The transverse-field Ising model on a triangulated polyhedron with 11 vertices, at Γ = 1.5

With Pauli matrices on 11 sites, H = C − Γ Σ Xᵢ and C = Σ J ZᵢZⱼ over 27 bonds:
J = 1 on the path 1–2–…–11, 1–4, 1–6, 1–8, 2–4, 2–8, 2–10, 3–10, 3–11, 4–6, 4–11, 5–7, 5–11, 6–8, 7–9, 7–11, 8–10, 9–11
Bound the lowest energy E₀.

Bounds are rounded outwards (lower ones down, upper ones up), and the values g(b) are rounded down before they are summed. Errors come from the printed bounds.

C is least, −9, in 58 configurations, such as {1,4,7,10} down, which frustrates 1–4, 2–3, 2–8, 3–11, 5–6, 5–11, 6–8, 8–9, 9–11. So −9 − 11×1.5 = −25.5 ≤ E₀ ≤ −16.5, the energy with every X = 1. Give each site half of its bonds' energy, of size at most ½Σ|J|. Xᵢ anticommutes with that, so E₀ ≥ −4×√(1.5² + 2²) − 4×√(1.5² + 2.5²) − 3×√(1.5² + 3²) ≥ −31.725. That ignores frustration. Sharing out only 0.2C, and bounding the rest by C's minimum, E₀ ≥ −0.8×9 − 4×√(1.5² + 0.4²) − 4×√(1.5² + 0.5²) − 3×√(1.5² + 0.6²) ≥ −24.581.

No off-diagonal element is positive, so E₀ ≥ min Hψ/ψ over configurations, for any ψ > 0 (Barta). Take ψ = r^(C/2) with r = 0.806. If flipping site i raises C by 2bᵢ, then Hψ/ψ = Σ g(bᵢ) with g(b) = −b/2 − 1.5×0.806ᵇ, which is at least −3.412 at b = 6, −3.011 at 5, −2.634 at 4, −2.286 at 3, −1.975 at 2, −1.709 at 1, −1.5 at 0, −1.362 at −1, −1.309 at −2, −1.365 at −3, −1.555 at −4, −1.91 at −5, −2.472 at −6. The worst configuration at each value of C:
C | configurations | down spins of the worst | Hψ/ψ
−9 | 58 | {1,4,7,10} | 2g(5) + g(4) + g(2) + 2g(1) + 5g(0) ≥ −21.549
−7 | 152 | {1,3,4,5,7,8,9} | g(5) + g(4) + g(3) + g(2) + g(1) + 5g(0) + g(−1) ≥ −20.477
−5 | 266 | {4,7,10} | g(6) + 2g(5) + 4g(0) + 2g(−1) + 2g(−2) ≥ −20.776
−3 | 336 | {4,7,8} | g(6) + g(4) + g(3) + g(1) + 3g(0) + g(−1) + 2g(−2) + g(−3) ≥ −19.886
−1 | 322 | {2,6,9} | 2g(5) + g(4) + 2g(0) + 2g(−1) + 3g(−2) + g(−4) ≥ −19.862
1 | 280 | {1,4,7} | g(5) + g(4) + g(2) + g(1) + g(0) + g(−1) + 4g(−2) + g(−5) ≥ −19.337
3 | 200 | {1,3,5} | 3g(4) + g(0) + 2g(−1) + g(−2) + 2g(−3) + 2g(−4) ≥ −19.275
5 | 160 | {4,7} | g(6) + g(5) + g(0) + g(−1) + 4g(−2) + g(−3) + g(−4) + g(−5) ≥ −19.351
7 | 126 | {2,6} | 2g(5) + g(0) + 4g(−2) + 2g(−3) + g(−4) + g(−6) ≥ −19.515
9 | 72 | {1,7} | g(5) + g(4) + g(−1) + 3g(−2) + g(−3) + 3g(−4) + g(−5) ≥ −18.874
11 | 36 | {3,5} | 2g(4) + 2g(−2) + 4g(−3) + 2g(−4) + g(−6) ≥ −18.928
13 | 16 | {1,2} | g(3) + g(2) + 3g(−2) + 2g(−3) + 2g(−4) + g(−5) + g(−6) ≥ −18.41
15 | 6 | {8} | g(6) + 2g(−2) + 4g(−3) + 2g(−4) + 2g(−6) ≥ −19.544
17 | 8 | {2} | g(5) + 2g(−2) + g(−3) + 4g(−4) + 2g(−5) + g(−6) ≥ −19.506
19 | 8 | {1} | g(4) + 2g(−3) + 5g(−4) + 2g(−5) + g(−6) ≥ −19.431
27 | 2 | {} | 4g(−4) + 4g(−5) + 3g(−6) ≥ −21.276
So Barta's bound is E₀ ≥ −21.549.

The eigenvector certifies −19.50719 ≤ E₀ ≤ −19.50718. It has mean X ≈ 0.87, and weight ≈ 0.24 on the 58 minima of C. Optimized Barta and Rayleigh bounds, with sizes counted after symmetry, and errors from that upper end relative to the 3.00718 that it gains below −16.5:
  log ψ ∝ C (1 parameter): −21.534 (67%) and −19.402 (3.5%)
  a weight per bond (9 parameters): −21.204 (56%) and −19.410 (3.2%)
  + ZᵢZⱼ at distance 2 (20 parameters, 0.1 s): −19.948 (15%) and −19.5022 (0.17%)
  + any function of each bᵢ (35 parameters, 0.2 s): −19.649 (4.7%) and −19.5062 (0.033%)
Minimizing ⟨H⟩ subject only to ⟨O†O⟩ ≥ 0 needs no enumeration. It gives −19.876 (12%; 65 moments) with O spanned by 1 and single Paulis, −19.876 (12%; 193 moments) with bond ZZ too and −19.541 (1.1%; 1562 moments, 4 s) with all bond strings.

The two simple lower bounds at other fields, each retuned, with wC shared out among the sites and the rest bounded by C's minimum:
Γ | w | anticommutation ≥ | r | Barta ≥ | E₀ ≤
0.25 | 0.05 | −11.62 | 0.6 | −10.72 | −10.07
1 | 0.15 | −19.39 | 0.758 | −16.93 | −15.00
3 | 0.4 | −40.17 | 0.8764 | −36.44 | −34.76
10 | 1 | −113.35 | 0.9545 | −111.35 | −110.61